32 + 4 unequal charges on the sphere S³ with the Coulomb repulsion 1/r

36 classical particles lie on the unit sphere in ℝ⁴: 32 of kind A with charge q = 1 and 4 of kind B with charge q = 4. A pair at chord distance r has the energy qq′ times 1/r. Enclose the lowest total energy E₀.

Bounds are rounded outwards (lower ones down, upper ones up). Unless stated otherwise, gaps come from the printed bounds.

With t = x·y = 1 − r²/2, two unit charges have f(t) = 1/(2 − 2t)^(1/2). The zonal polynomials of S³ are P₁ = t, P₂ = (4t² − 1)/3, P₃ = 2t³ − t, P₄ = (16t⁴ − 12t² + 1)/5, … By the addition theorem, Σ_ij z_i z_j P_k(t_ij) ≥ 0 for any weights z.

First take z = q. Then any h = Σ c_k P_k ≤ f with c₁, c₂, … ≥ 0 gives E₀ ≥ [2304c₀ − 96h(1)]/2, as Σq = 48 and Σq² = 96. That is the Delsarte–Yudin problem for M = 24 equal particles. If their low multipoles vanished, a particle's partners would have Σ t^j = M⟨t^j⟩ − 1, with the uniform average ⟨t^j⟩, that is −1, 5, −1, 2, −1, 0.875, … The best h of degree m touches f at the nodes t of their Gauss or Radau rule, with weights w, and proves 48 Σ w f. The table uses the unrounded t and w.
m | t (w) | f(t) | lower bound
1 | −1/23 (23) | 0.6922 | 764.2
2 | −1 (4.38), 2/11 (18.62) | 0.5000, 0.7817 | 803.7
3 | −0.545 (10.62), 0.387 (12.38) | 0.5690, 0.9029 | 826.4
4 | −1 (1.36), −0.369 (11.47), 0.452 (10.16) | 0.5000, 0.6044, 0.9552 | 831.57
5 | −0.817 (3.32), −0.258 (10.42), 0.475 (9.26) | 0.5245, 0.6305, 0.9759 | 832.72

A single h touches f at the same t for all pairs, whatever their charges. Instead give pairs of the kinds a and b their own h_ab = c_ab + Σ G_k[a, b] P_k ≤ f. If the matrices G_k are positive semidefinite, each multipole term T_k = ½ Σ_ij q_i q_j G_k[a_i, a_j] P_k(t_ij) is nonnegative, and E is a constant plus Σ_pairs qq′(f − h_ab) + Σ T_k. A certificate of degree 4, checked in interval arithmetic, is
h_AA = 0.80259 + 0.5327 P₁ + 0.3622 P₂ + 0.218 P₃ + 0.0859 P₄
h_AB = 0.79287 + 0.4833 P₁ + 0.2857 P₂ + 0.1318 P₃ + 0.0347 P₄
h_BB = 0.77869 + 0.4385 P₁ + 0.2254 P₂ + 0.0797 P₃ + 0.0141 P₄
The G_k pass an exact positivity test, with determinants 1.0×10⁻⁵, 1.5×10⁻⁵, 3.4×10⁻⁶, 7.1×10⁻⁶. The constant is qq′c_ab for each pair, less ½q² Σ_k G_k[a, a] for each particle:
E₀ ≥ 496 × 0.80259 + 512 × 0.79287 + 96 × 0.77869 − 16 × 1.1988 − 32 × 0.7577 = 835.36112.

Semidefinite programs give the best certificates. The middle columns are the dual optimum's nearest shell with at least 0.05 partners, as t (partners), and are uncertified.
degree | A around A | A around B | B around B | lower bound | seconds
1 | −0.001 (31) | −0.067 (32) | −0.137 (3) | 764.7 | 0.09
2 | 0.246 (25.54) | 0.143 (24.51) | 0.028 (3) | 804.8 | 0.1
4 | 0.574 (12.28) | 0.355 (16.3) | 0.141 (1.93) | 835.47 | 0.2
5 | 0.633 (9.48) | 0.384 (15.11) | 0.118 (2.1) | 838.72 | 0.3
7 | 0.655 (8) | 0.435 (13.09) | 0.18 (1.41) | 840.185 | 0.3
12 | 0.658 (7.53) | 0.434 (14.76) | 0.177 (0.54) | 840.212 | 0.6
20 | 0.658 (7.54) | 0.434 (14.74) | 0.177 (0.54) | 840.212 | 1.1

The best of 800 numerical descents has its nearest pairs in these ranges (up to four in a row).
pairs | t (partners) | energy of all such pairs
A around A | 0.72 to 0.52 (7.44), 0.45 to 0.28 (3), 0.21 to −0.39 (13.63), −0.52 to −0.82 (6.25) | 400.595
A around B | 0.48 to 0.39 (11), −0.03 (2), −0.12 (3), −0.2 to −0.44 (10) | 369.588
B around B | 0.21 to 0.16 (2.5), −0.91 (0.5) | 70.410
So 840.212 ≤ E₀ ≤ 840.593. Relative to the correlation energy (the 96.51 saved over random positions), the gap is 8.2% with a single h of degree 5, and with matrices 79% at degree 1, 37% at 2, 5.3% at 4, 1.9% at 5, 0.42% at 7, 0.39% at 12 and 0.39% at 20.

From unrounded values, the last gap comes from f − h on AA pairs (42%), f − h on AB pairs (14%), T₇ (12%), T₁₀ (11%) and other terms, each no larger (21% in all). In the degree-20 certificate, the top eigenvectors of G₁, G₂, …, times the charges, weight a B 3.49, 2.84, 1.99, 1, −0.07, −1.18, −2.18 times as much as an A, against the charge ratio 4.